An acceptor in a spherical valence band under uniaxial strain

The Luttinger parameters are γ₁ = 1 and γ₂ = γ₃ = 0.35. With spin-3/2 matrices J, in effective atomic units, H = 0.9375p² − 0.35(p·J)² + 0.25J_z² − 1/r. Enclose E, the lowest level with F_z = L_z + J_z = 3/2 and even parity, in the 3D continuum.

Bounds are rounded outwards (lower ones down, upper ones up). Gaps and percentages come from the printed numbers.

The bands' inverse masses are 0.3 and 1.7. At p = 0 the states J_z = 3/2, 1/2, −1/2, −3/2 have energies 0.5625, 0.0625, 0.0625 and 0.5625, so the lowest edge is E₀ = 0.0625. The kinetic energy is ½p·Gp for a 12×12 matrix G, whose symmetric choice has eigenvalues −0.4 (×4), 1.35 (×6) and 2.75 (×2). The momenta commute, so 0.7iε_abc J_c can be added to G_ab for free, which makes them 0.3 (×10) and 4.5 (×2).

The kinetic energy is at least 0.15p², and the sector's lowest Coulomb level has n = 1, so E ≥ −1/(2·0.3·1²) + 0.0625 ≥ −1.6042. From above, the trial function e^(−λr) with nℓ, m, spin = 1s, 0, 3/2 has ⟨H⟩ = 0.5λ² − λ + 0.5625, and λ = 1 gives E ≤ 0.0625.

To prove E ≥ ε, show that H − ε has no negative eigenvalue. For a share t of the kinetic energy, write H − ε = [t(p² + λ²)/2 − 1/r] + W. The bracket is diagonal in the Sturmians, which are Coulomb functions with the common exponent λ and ⟨1/r⟩ = 1. Its entries are tλn − 1, with n = radial nodes + ℓ + 1, so only the first few are negative. W is a sum of squares ‖Xψ‖². Projecting each Xψ on a few Sturmians can only lower it, and leaves a finite matrix (Bazley–Fox).

Take t = 0.29, λ = 2.65 and ε = −0.9558, so that W = ½p·(G − 0.29)p + diag(0.5000375, 0.0000375, 0.0000375, 0.5000375). Drop the last term, which is positive. Let c₁ to c₁₀ be ψ's coefficients on (nℓ, m, spin) = (1s, 0, 3/2), (2s, 0, 3/2), (3s, 0, 3/2), (3d, 2, −1/2), (3d, 1, 1/2), (3d, 0, 3/2), (4s, 0, 3/2), (4d, 2, −1/2), (4d, 1, 1/2), (4d, 0, 3/2). The bracket is nonnegative on all others, and on these it gives
  −0.2315c₁² + 0.537c₂² + 1.3055c₃² + 1.3055c₄² + 1.3055c₅² + 1.3055c₆² + 2.074c₇² + 2.074c₈² + 2.074c₉² + 2.074c₁₀².
Projected on n ≤ 3, the term in p·(G − t)p adds
  0.8467(c₁ + (√2/3)c₂ − (√3/3)c₃ + 1.138c₄ − 1.138c₅ + (70√6/213)c₆ − (1/3)c₇ + 0.4648c₈ − 0.4648c₉ + 0.3286c₁₀)²
  + 0.9408(c₂ − (√2/2)c₇ + (70/71)c₈ − (70/71)c₉ + (35√2/71)c₁₀)²
  + 0.03158(c₄ − (70/141)c₅ + (35√2/141)c₆ + (√6/6)c₈ − 0.2027c₉ + 0.1433c₁₀)²
  + 0.02379(c₅ − 0.2346c₆ + (√6/6)c₉ − 0.09577c₁₀)²
  + 0.01854(c₆ + (√6/6)c₁₀)²
  + 0.02631(c₈ − (70/141)c₉ + (35√2/141)c₁₀)²
  + 0.01983(c₉ − 0.2346c₁₀)²
  + 0.01545(c₁₀)².
The sum has the diagonal 0.615, 1.67, 1.59, 2.43, 2.43, 1.88, 2.64, 3.20, 3.20, 2.65. Eliminating c₁₀ down to c₁ gives the pivots 2.65, 2.97, 2.71, 2.32, 1.82, 2.05, 1.79, 1.40, 0.957, 0.019. With no negative pivots, E ≥ −0.9558.

Now every square is projected on n ≤ N + 1 and ℓ ≤ max ℓ + 1. The upper bound is Rayleigh–Ritz's on n ≤ N, with its own λ, and both are checked in interval arithmetic.
N | max ℓ | functions | λ | t | lower | upper | gap/binding | seconds, given λ
1 | 0 | 1 | 2.2 | 0.29 | −0.65 | 0.07 | 1.3 | 0.1
2 | 1 | 2 | 2 | 0.298 | −0.564 | 0.07 | 1.2 | 0.1
3 | 2 | 6 | 2 | 0.29 | −0.519 | −0.446 | 0.13 | 0.09
5 | 4 | 18 | 2 | 0.278 | −0.496 | −0.4724 | 0.044 | 0.1
7 | 5 | 34 | 2 | 0.27 | −0.4871 | −0.4771 | 0.018 | 0.2
10 | 6 | 74 | 2 | 0.27 | −0.4823 | −0.47831 | 0.0074 | 0.2
14 | 7 | 122 | 2 | 0.27 | −0.4804 | −0.47885 | 0.0029 | 0.2
20 | 8 | 242 | 2 | 0.27 | −0.47949 | −0.47894 | 0.0010 | 0.4
28 | 10 | 442 | 2 | 0.27 | −0.47918 | −0.47896 | 4.1e-4 | 0.9
36 | 12 | 698 | 2 | 0.27 | −0.479069 | −0.478969 | 1.8e-4 | 2
The binding energy obeys 0.541469 ≤ E₀ − E ≤ 0.541569, and relative gaps use its lower end. The earlier lower bounds fall short of the best upper one by 208% (heaviest mass) and 88% (the worked projection).

Keeping only the lowest angular momenta, at N = 20 and the same λ, with t searched afresh:
max ℓ | its weight in ψ at N = 36 (uncertified) | lower | upper
0 | 0.6898 | −0.510 | 0.07
2 | 0.3089 | −0.47966 | −0.4765
4 | 0.0012 | −0.47949 | −0.47894
6 | 4.2e-6 | −0.47949 | −0.47894

The best Ritz function's moments (uncertified), with the first trial's in brackets, are ⟨1/r⟩ ≈ 1.80 (1.00), ⟨r⟩ ≈ 0.938 (1.50), ⟨p²⟩ ≈ 5.44 (1.00), ⟨J_z⟩ ≈ 1.06 (1.50) and ⟨J_z²⟩ ≈ 1.68 (2.25).

Other levels, bounded the same way:
sector | level | lower | upper | level − E ≥ | ≤
F_z = 1/2, even | 1 | −0.79132 | −0.79119 | −0.31236 | −0.31212
F_z = 3/2, odd | 1 | −0.17097 | −0.17096 | 0.30799 | 0.30811
F_z = 1/2, odd | 1 | −0.19127 | −0.19125 | 0.28769 | 0.28782

Varying the coefficient of J_z²:
coefficient of J_z² | E₀ | binding at least | at most
0 | 0 | 0.92847 | 0.92857
0.125 | 0.03125 | 0.72844 | 0.72857
0.25 | 0.0625 | 0.54146 | 0.54157
0.5 | 0.125 | 0.22848 | 0.22900
1 | 0.25 | 0.07837 | 0.07840